Two electrons in BH₃⁶⁺, with neighbouring nuclei 0.8 bohr apart

Nuclei of charges 5, 1, 1 and 1 are fixed at the corners of a regular tetrahedron of edge 0.8 bohr. In atomic units and in the continuum, an electron has h = −∇²/2 − Σ Zₖ/rₖ. Bound the lowest level E of H = h₁ + h₂ + 1/r₁₂.

Final and intermediate bounds are rounded outwards (lower ones down, upper ones up). Gaps come from the printed bounds.

1. The united atom. Sharing the kinetic energy and the repulsion as 5/8, 1/8, 1/8, 1/8 makes H an average of ions of charge 8. Their bare ground state has ⟨r₁₂⟩ = 35/128, so Bazley's projection gives E ≥ −64 + min(128/35, 24) = −2112/35 ≥ −60.35.

2. The two lowest levels e₁ and e₂ of h. With K = (κ² − ∇²)/2, each 1/rₖ is K/κ on e^(−κrₖ) and at most K/(2κ) on its K-orthogonal complement (Coulomb Sturmians). In K's inner product their normalized overlap is S = (1 + κd)e^(−κd) at distance d. So h's nth level is at least −κ²/2 if Σ Zₖ + λₙ ≤ 2κ, where λₙ is the nth largest eigenvalue of SₖₗZₗ.
At κ = 6.52, S is at most 0.0338 (d = 0.8), and λ₁ is at most the largest row sum with the weights 1, 0.043, 0.043, 0.043:
nucleus 1: 5 + 0.129·0.0338 ≤ 5.005
nuclei 2, 3 and 4: 1 + (5.086·0.0338)/0.043 ≤ 4.998
As 8 + 5.005 ≤ 2·6.52, e₁ ≥ −6.52²/2 ≥ −21.26.
At κ = 4.62, S, rounded up by less than 0.001, is 0.117, and by interlacing λ₂ is at most the largest absolute row sum after removing nucleus 1:
nuclei 2, 3 and 4: 1 + 2·0.117 = 1.234
As 8 + 1.234 ≤ 2·4.62, e₂ ≥ −10.68. Without repulsion, E ≥ −2·21.26 = −42.52.

3. Projecting on the unknown orbital. With Δ = e₂ − e₁, the dipole sum rule limits each coordinate's variance in h's ground state to 1/(2Δ), so ⟨r₁₂⟩ ≤ √(3/Δ) for two electrons in it. Bazley's bound 2e₁ + min(√(Δ/3), Δ) rises with both levels, so their lower bounds may stand in.
E ≥ −2·21.26 + min(√(10.58/3), 10.58) ≥ −40.65.

4. A trial state. Put both electrons in e^(−s) at nucleus 1, with s = 4.7r. Its kinetic energy is (1/2)·4.7², its self-repulsion is (5/8)·4.7, and its potential is 4.7·v(s), with v = 1/s − (1/s + 1)e^(−2s).
Charge 5 at the centre: v = 1.
Charge 3 at distance 0.8: s = 3.76 and v ≥ 0.26527.
So E ≤ 4.7² − 9.4·(5 + 3·0.26527) + (5/8)·4.7 ≤ −29.45.

Result: −40.65 ≤ E ≤ −29.45. Relative to the trial state's total binding, 29.45, the gaps are 105% (united atom), 44.4% (no repulsion) and 38.0% (sum rule). A Gaussian basis gives e₁ ≈ −16.30 and e₂ ≈ −7.74 (uncertified), with which step 3 would give −30.91.

Second case. Nuclei of charges 5, 1, 1 and 1 are fixed at the corners of a regular tetrahedron of edge 1.1 bohr.

1. The united atom. As in the last case.

2. The two lowest levels e₁ and e₂ of h.
At κ = 6.51, S is at most 0.0064 (d = 1.1), and λ₁ is at most the largest row sum with the weights 1, 0.01, 0.01, 0.01:
nucleus 1: 5 + 0.03·0.0064 ≤ 5.001
nuclei 2, 3 and 4: 1 + (5.02·0.0064)/0.01 ≤ 4.213
As 8 + 5.001 ≤ 2·6.51, e₁ ≥ −6.51²/2 ≥ −21.20.
At κ = 4.55, S, rounded up by less than 0.001, is 0.041, and by interlacing λ₂ is at most the largest absolute row sum after removing nucleus 1:
nuclei 2, 3 and 4: 1 + 2·0.041 = 1.082
As 8 + 1.082 ≤ 2·4.55, e₂ ≥ −10.36. Without repulsion, E ≥ −2·21.20 = −42.4.

3. Projecting on the unknown orbital.
E ≥ −2·21.20 + min(√(10.84/3), 10.84) ≥ −40.50.

4. A trial state. Put both electrons in e^(−s) at nucleus 1, with s = 4.7r. Its kinetic energy is (1/2)·4.7², its self-repulsion is (5/8)·4.7, and its potential is 4.7·v(s), with v = 1/s − (1/s + 1)e^(−2s).
Charge 5 at the centre: v = 1.
Charge 3 at distance 1.1: s = 5.17 and v ≥ 0.19338.
So E ≤ 4.7² − 9.4·(5 + 3·0.19338) + (5/8)·4.7 ≤ −27.42.

Result: −40.50 ≤ E ≤ −27.42. Relative to the trial state's total binding, 27.42, the gaps are 120% (united atom), 54.6% (no repulsion) and 47.7% (sum rule). A Gaussian basis gives e₁ ≈ −15.24 and e₂ ≈ −6.88 (uncertified), with which step 3 would give −28.81.

Third case. Nuclei of charges 5, 1, 1 and 1 are fixed at the corners of a regular tetrahedron of edge 2 bohr.

1. The united atom. As in the last case.

2. The two lowest levels e₁ and e₂ of h.
At κ = 6.51, S is at most 0.0001 (d = 2), and λ₁ is at most the largest row sum with the weights 1, 0.01, 0.01, 0.01:
nucleus 1: 5 + 0.03·0.0001 ≤ 5.001
nuclei 2, 3 and 4: 1 + (5.02·0.0001)/0.01 ≤ 1.051
As 8 + 5.001 ≤ 2·6.51, e₁ ≥ −6.51²/2 ≥ −21.20.
At κ = 4.51, S, rounded up by less than 0.001, is 0.002, and by interlacing λ₂ is at most the largest absolute row sum after removing nucleus 1:
nuclei 2, 3 and 4: 1 + 2·0.002 = 1.004
As 8 + 1.004 ≤ 2·4.51, e₂ ≥ −10.18. Without repulsion, E ≥ −2·21.20 = −42.4.

3. Projecting on the unknown orbital.
E ≥ −2·21.20 + min(√(11.02/3), 11.02) ≥ −40.49.

4. A trial state. Put both electrons in e^(−s) at nucleus 1, with s = 4.7r. Its kinetic energy is (1/2)·4.7², its self-repulsion is (5/8)·4.7, and its potential is 4.7·v(s), with v = 1/s − (1/s + 1)e^(−2s).
Charge 5 at the centre: v = 1.
Charge 3 at distance 2: s = 9.4 and v ≥ 0.10638.
So E ≤ 4.7² − 9.4·(5 + 3·0.10638) + (5/8)·4.7 ≤ −24.97.

Result: −40.49 ≤ E ≤ −24.97. Relative to the trial state's total binding, 24.97, the gaps are 142% (united atom), 69.8% (no repulsion) and 62.2% (sum rule). A Gaussian basis gives e₁ ≈ −14.00 and e₂ ≈ −5.12 (uncertified), with which step 3 would give −26.28.